Twelve s and d bosons between the U(5) and O(6) limits: the lowest L = 0 level

In the interacting boson model of a nucleus, twelve bosons occupy one s and five d states. With n_d the number of d bosons, d̃_m = (−1)^m d_(−m) and T_k = [d† × d̃] coupled to rank k,
H = 9 n_d − Q·Q + 2 T₄·T₄, Q = d†s + s†d̃,
in units of the quadrupole strength. Bound E, the lowest energy with angular momentum L = 0.

After allowing for any numerical error, bounds are rounded outwards (lower ones down, upper ones up), and gaps come from the printed numbers. In the pair matrices, diagonal elements are rounded down, and the others away from zero.

Q is a generator of O(6), and Q·Q = σ(σ + 4) − τ(τ + 3) in the labels of O(6) and O(5). Also T₄·T₄ = 18n_d(n_d + 5)/35 − [3τ(τ + 3) + L(L + 1)]/14. So at L = 0, H = f − σ(σ + 4), with f = (99/7) n_d + (36/35) n_d² + (4/7) τ(τ + 3), and E is at least the sum of the parts' minima. This L allows τ = 0, 3, 6, 9, 12 with n_d = τ, τ + 2, …, and f is least at n_d = 0, τ = 0. With σ ≤ 12, E ≥ 0 − 192 ≥ −192.00. The two parts both conserve τ, and together are tridiagonal in n_d, since σ(σ + 4) = 12·16 − P†P with P = d̃·d̃ − s². At τ = 0 the diagonal is (−60, −59.6, −1224/35, 486/35, 3044/35, 1290/7, 10704/35) and the off-diagonal −(√1320, √2520, √3024, √2640, √1560, √360), with no eigenvalue below −121.66. Next, τ = 3 has none below −89.58, τ = 6 none below −21.90 and τ = 9 none below 83.84, nor does the remaining τ. So E ≥ −121.66, which is sharp up to rounding, as these matrices are all of H.

H is also a sum over 66 pairs, once one-body terms are shared among 11 partners. On the pair states (s², d²) of spin 0, (sd, d²) of spin 2 and d² of spin 4, the pair Hamiltonian, rounded so that its lowest eigenvalues can only fall, is [−0.9091, −4.4722; −4.4722, 9.309], [−1.4, 0; 0, 4.1662] and 2.1662, with lowest eigenvalues ≥ −2.59, −1.4 and 2.1662. So E ≥ 66·(−2.59) ≥ −170.94. Fixing ⟨L·L⟩ = 0 gives −139.69. That optimum is no state, since its unrounded moments give ⟨|d†s − s†d̃|²⟩ ≈ −84 and ⟨T₃·T₃⟩ ≈ −8.3.

Squares of one-body operators can't be negative, so they can be subtracted from H first, as can any multiple of L·L, which vanishes in this sector. The best choice, rounded, is 0.371 (n_d − 2.74)² + 3.551 T₃·T₃ + 0.2122 L·L. The pair matrices become [−0.9513, −4.4722; −4.4722, 20.1809], [−1.8588, 0; 0, −1.8596] and −1.859, with lowest eigenvalues ≥ −1.8588, −1.8596 and −1.859. So E ≥ 66·(−1.8596) ≥ −122.74. Unrounded, the bound is −122.68. Reoptimized, it falls to −123.79 without the squares in n_d and −128.55 without T₃·T₃, while any other one kind can be left out to these digits.

The lowest L = 0 states of the three symmetry limits, and diagonalization (358 states), give upper bounds. The relaxations' moments are uncertified.
source | bound on E | ⟨n_d⟩ | ⟨n_d²⟩ | ⟨Q·Q⟩ | ⟨T₄·T₄⟩
U(5) vibrator | ≤ −59.99 | 0 | 0 | 60.00 | 0
O(6) γ-soft rotor | ≤ −90.17 | 5.08 | 29.19 | 192.00 | 28.07
SU(3) rotor | ≤ 5.23 | 7.65 | 61.46 | 159.96 | 48.16
diagonalization | ≤ −121.65 | 2.56 | 9.23 | 167.32 | 11.33
with squares (30 ms) | ≥ −122.68 | 2.74 | 7.52 | 169.18 | 10.92
pairs and L·L (20 ms) | ≥ −139.69 | 1.66 | 19.90 | 190.72 | 18.05
So −121.66 ≤ E ≤ −121.65, with the lower bound from the tridiagonal matrices. Relative to the quadrupole energy 167.32, the gaps are 42% for the separate Casimirs, 11% for pairs with ⟨L·L⟩ fixed and 0.62% with squares.

Two lower bounds and the upper bound, for even L up to 8:
L | tridiagonal | with squares | E ≤
0 | −121.66 | −122.68 | −121.65
2 | −115.55 | −121.41 | −115.54
4 | −106.91 | −117.23 | −106.90
6 | −95.58 | −109.66 | −95.57
8 | −81.42 | −96.23 | −81.41
E(2) − E(0) lies between 6.10 and 6.12, and the ratio [E(4) − E(0)]/[E(2) − E(0)] between 2.41 and 2.42, which excludes a harmonic vibrator's 2 and a rigid rotor's 10/3.